Exact dimer ground states of a spin-(3/2, 3/2, ½) chain with one dimer and a lone spin per cell

Each cell n ∈ ℤ has spins aₙ, bₙ and cₙ of lengths 3/2, 3/2 and ½ (ħ = 1), in that order. With Tₙ = aₙ + bₙ,

H = D + λV, D = Σₙ 0.5 Tₙ², V = Σₙ [aₙ·Tₙ₊₁ + cₙ·Tₙ₊₁ − cₙ·Tₙ + bₙ₊₁·Tₙ].

Singlets on these dimers have energy 0. Bracket the range −λ₋ ≤ λ ≤ λ₊ in which no state is lower.

Bounds are rounded outwards (lower ones down, upper ones up), but values after ≈ are rounded to the nearest. Percentages come from the printed bounds.

If C is a spin, or a sum of spins, outside a dimer of total spin T, and has length at most ℓ, then −r T²/2 ≤ C·T ≤ ℓ T²/2, with r = 1 for ℓ = ½ and ℓ + 1 otherwise, the triplet being the worst case. H ≥ 0 as long as each dimer's term in D pays for its terms in λV.

For λ > 0, the terms of V, grouped by dimer, obey (aₙ₋₁ + cₙ₋₁ + bₙ₊₁)·Tₙ − cₙ·Tₙ ≥ −(9/2 + 1/2) Tₙ²/2, so λ₊ ≥ 1/5. H is also the sum of the translates of

0.2 T₁² + 0.3 T₂² + λ[a₁·T₂ + c₁·T₂ − c₁·T₁ + b₂·T₁],

which on a₁…b₂ first turns negative at |λ| = 0.2213 for total spin ½, 0.2223 for 3/2, 0.2944 for 5/2 and 0.3901 for 7/2 (and no sooner for any other), so λ₊ ≥ 0.221.

Any state with ⟨λV⟩ < 0 wins once |λ| > ⟨D⟩/|⟨V⟩|. Trial states that gained little or nothing are left out. As a product state that repeats every two cells, couple a₁ + c₁ (spin 2) with b₂ to total spin ½, pointing up, so that ⟨a₁·b₂⟩ = −27/8, ⟨c₁·b₂⟩ = −9/8, ⟨aᶻ₁⟩ = 3/4, ⟨cᶻ₁⟩ = 1/4 and ⟨bᶻ₂⟩ = −1/2; likewise a₂ + c₂ with b₃, pointing down. Per cell this has ⟨D⟩ = 33/8 and ⟨V⟩ = −39/4, so λ₊ ≤ 11/26 ≈ 0.4231. The best state of a finite run, with singlets and unpolarized lone spins elsewhere, gives λ₊ ≤ 0.3666 on c₁…b₃ (total spin 0) and 0.3443 on c₁…c₃ (½). Matrix-product states of bond dimension χ give λ₊ ≤ 1.9358/5.8510 ≤ 0.3309 (χ = 4), 0.9176/3.4774 ≤ 0.2639 (χ = 8), 0.6849/2.7323 ≤ 0.2507 (χ = 16) and 0.6849/2.7474 ≤ 0.2493 (χ = 32). The optimally weighted clusters tried, of up to 8 spins, add nothing visible to 0.221. So 0.221 ≤ λ₊ ≤ 0.2493. The upper bound comes from the state with χ = 32, by a separate certificate that is not printed.

For λ < 0, the terms of −V, grouped by dimer, obey cₙ·Tₙ − (aₙ₋₁ + cₙ₋₁ + bₙ₊₁)·Tₙ ≥ −(1 + 7/2) Tₙ²/2, so λ₋ ≥ 2/9. H is also the sum of the translates of

0.275 T₁² + 0.225 T₂² + λ[a₁·T₂ + c₁·T₂ − c₁·T₁ + b₂·T₁],

which on a₁…b₂ first turns negative at |λ| = 0.2928 for total spin ½, 0.2898 for 3/2, 0.3593 for 5/2 and 0.4274 for 7/2 (and no sooner for any other), so λ₋ ≥ 0.289.

As a product state that repeats every cell, couple a₁ + b₂ (spin 3) with c₂ to total spin 5/2, pointing up, so that, for example, ⟨a₁·c₂⟩ = −1, ⟨aᶻ₁⟩ = 10/7 and ⟨cᶻ₂⟩ = −5/14. Per cell this has ⟨D⟩ = 1135/196 and ⟨V⟩ = 127/14, so λ₋ ≤ 1135/1778 ≈ 0.6384. Finite runs give λ₋ ≤ 0.5564 on a₁…b₂ (total spin ½), 0.4487 on a₁…c₂ (1) and 0.4250 on c₁…c₃ (½). Matrix-product states give λ₋ ≤ 1.3630/3.5526 ≤ 0.3837 (χ = 4), 0.7694/2.2749 ≤ 0.3383 (χ = 8), 0.5513/1.7152 ≤ 0.3215 (χ = 16) and 0.5578/1.7572 ≤ 0.3175 (χ = 32). The shares printed above for a₁…b₂ are rounded, so its optimized bound below is higher. Sharing each term among its copies in a cluster, equally or optimally, gives these lower bounds on λ₋:

best cluster tried of each length | equal shares | optimized | short of 0.3175 by | time
a₁…b₂ | 0.278 | 0.290 | 8.7% | 0.05 s
a₁…c₂ | 0.264 | 0.290 | 8.7% | 0.1 s
c₁…c₃ | 0.276 | 0.290 | 8.7% | 0.2 s
b₁…c₃ | 0.276 | 0.290 | 8.7% | 3 s

So 0.29 ≤ λ₋ ≤ 0.3175. The lower bound comes from the row a₁…b₂, and the upper from the state with χ = 32, by separate certificates that are not printed.